Bose–Hubbard model on the dimerized chain at filling 1

Each site of the infinite dimerized chain (odd and even bonds alternate) holds any number of bosons, n = b†b. A site has 1 odd bond and 1 even bond.
H = −Σ_odd K_ij − ½ Σ_even K_ij + Σ u_i, with K_ij = b_i†b_j + h.c. and u = ½n(n − 1).
Bound e, the lowest energy per site at mean density ⟨n⟩ = 1.

Bounds and percentage ranges are rounded outwards (lower ends down, upper ends up). Gaps and other percentages come from the printed numbers.

Anderson's bound writes H as a sum of overlapping cluster Hamiltonians h, each at least its lowest level. A chemical potential handles the density: replacing u by v = u + n shifts e by 1. Each h conserves N = Σ n, so small N can be diagonalized (levels at or near the minimum are rounded down, to certified floors). For the tail of large N, h is bounded by a sum of one-site floors, since ±K_ij ≤ n_i + n_j.
An odd bond has h = −K₁₂ + (2/3)(v₁ + v₂). On |1, 1⟩, |2, 0⟩ (symmetrized) it is [4/3, −2; −2, 2]. For N = 0…2 the lowest levels are 0, −0.333, −0.361. For whole n the floor is (1/3)n² − (2/3)n ≥ 0.33n − 199/300 on each end, so h ≥ 0.33N − 199/150, which is at least −0.3367 from N = 3 on.
An even bond has 1/2 times the h of an odd bond.
So e ≥ −1 + 1/2 × (−0.361) + 1/2 × (−0.1805) ≥ −1.271.

For the star of bonds around a site, let h be 0.66u + 0.34n at the centre, plus 0.33u + 0.28n − 0.5K for its odd neighbour, plus 0.01u + 0.23n − 0.25K for its even neighbour. For N = 0…6 the lowest levels are 0, −0.256, −0.356, −0.3578, −0.308, −0.226, −0.118, and none is below 0.008 from there to N = 12. For whole n the floor is 0.33n² − 0.74n ≥ 0.1n − 0.51 on the centre, 0.165n² − 0.385n ≥ 0.1n − 0.32 on one tip and 0.005n² − 0.025n ≥ 0.1n − 0.78 on one tip, so h ≥ 0.1N − 1.61, which is at least −0.31 from N = 13 on. The stars add up to H with u replaced by u + 0.85n, so e ≥ −0.85 − 0.3578 ≥ −1.208.

Trial states bound e from above. The best Gutzwiller product of one-site states that was found has probabilities P(0), P(1), … ≈ 0.289, 0.466, 0.205, 0.037, 0.003, <0.001, … with |⟨b⟩| = 0.98. From its unrounded amplitudes, on-site energy 0.3369 and hopping −1.4347 give e ≤ −1.097. Products of clusters of 2 sites, holding all the odd bonds, give −1.125. Matrix-product states of bond dimension 2, 4, 8 and 12 give −1.143, −1.149, −1.150 and −1.150.

In the table, a cluster's bonds first have equal weights within a class, each with its share of its ends. Then each u, n and bond gets its own weight. The chemical potential is optimized for every entry. Sectors up to the listed N are certified one by one, on symmetric states, which hold the lowest level by Perron–Frobenius. An asterisk means that the tail's floor is reached, so a higher N could do better. Reweighting the 7 consecutive sites stalled, so that entry repeats the equal weights' bound. Gaps from the reweighted bounds to −1.150 are relative to T = 1.44, the size of the hopping energy in the matrix-product state.
clusters | sites | N ≤ | states in the largest sector | e ≥ (equal) | e ≥ (reweighted) | gap | seconds
bonds | 2, 2 | 24 | 13 | −1.271 | −1.271 | 8.4% | 0.1
stars | 3 | 9 | 55 | −1.211 | −1.208 | 4.0% | 0.3
4 consecutive sites | 4, 4 | 9 | 110 | −1.190 | −1.185 | 2.4% | 0.4
5 consecutive sites | 5 | 19 | 8855 | −1.180 | −1.173* | 1.6% | 7
6 consecutive sites | 6, 6 | 17 | 13167 | −1.174 | −1.167 | 1.2% | 7
7 consecutive sites | 7 | 19 | 177100 | −1.169 | −1.169 | 1.3% | 280
8 consecutive sites | 8, 8 | 14 | 58200 | −1.178* | −1.174* | 1.7% | 27

Once averaged over the lattice's symmetries, a state has the same ⟨n⟩, ⟨u⟩ and ⟨K⟩ throughout each class, and reweighting exploits that. The optimum of the equally weighted 6 consecutive sites has these uncertified averages:
part | averages | its best share of the class's u or K
α: 2 sites of degree 1 | ⟨n⟩ = 1.02, ⟨u⟩ = 0.260 | 0.01
β: 2 sites of degree 2 | ⟨n⟩ = 1.00, ⟨u⟩ = 0.276 | 0.08
γ: 2 sites of degree 2 | ⟨n⟩ = 0.98, ⟨u⟩ = 0.271 | 0.16
2 odd bonds α–β | ⟨K⟩ = 1.98 | 0.09
2 even bonds β–γ | ⟨K⟩ = 1.84 | 0.26
1 odd bond γ–γ | ⟨K⟩ = 1.91 | 0.17
δ: 2 sites of degree 1 | ⟨n⟩ = 0.99, ⟨u⟩ = 0.251 | 0.02
ε: 2 sites of degree 2 | ⟨n⟩ = 1.01, ⟨u⟩ = 0.288 | 0.27
ζ: 2 sites of degree 2 | ⟨n⟩ = 1.00, ⟨u⟩ = 0.284 | 0.46
2 even bonds δ–ε | ⟨K⟩ = 1.93 | 0.24
2 odd bonds ε–ζ | ⟨K⟩ = 1.96 | 0.74
1 even bond ζ–ζ | ⟨K⟩ = 1.86 | 0.50
After reweighting, ⟨u⟩ = 0.281 on sites, ⟨K⟩ = 1.95 on odd bonds and ⟨K⟩ = 1.89 on even bonds. Leaving the weights of n, of u or of the bonds unoptimized gives −1.168, −1.172 or −1.172. With all weights free, also making equivalent sites agree on every P(n) up to n = 4 adds nothing visible. Thus −1.167 ≤ e ≤ −1.150, and the Gutzwiller bound is too high by 3.6% to 4.9% of T.

With the hopping scaled by s, using reweighted 4 consecutive sites:
s | e ≥ | Gutzwiller e ≤ | its largest |⟨b⟩|
1/4 | −0.153 | −0.094 | 0.83
1/2 | −0.473 | −0.400 | 0.94
3/4 | −0.824 | −0.742 | 0.97
5/4 | −1.551 | −1.459 | 0.98
3/2 | −1.919 | −1.823 | 0.99
2 | −2.660 | −2.559 | 0.99
As e is concave in s, the true hopping energy at s = 1 is at least (−2.66 + 1.15)/1 = −1.51 and at most (−1.15 + 0.473)/0.5 = −1.354.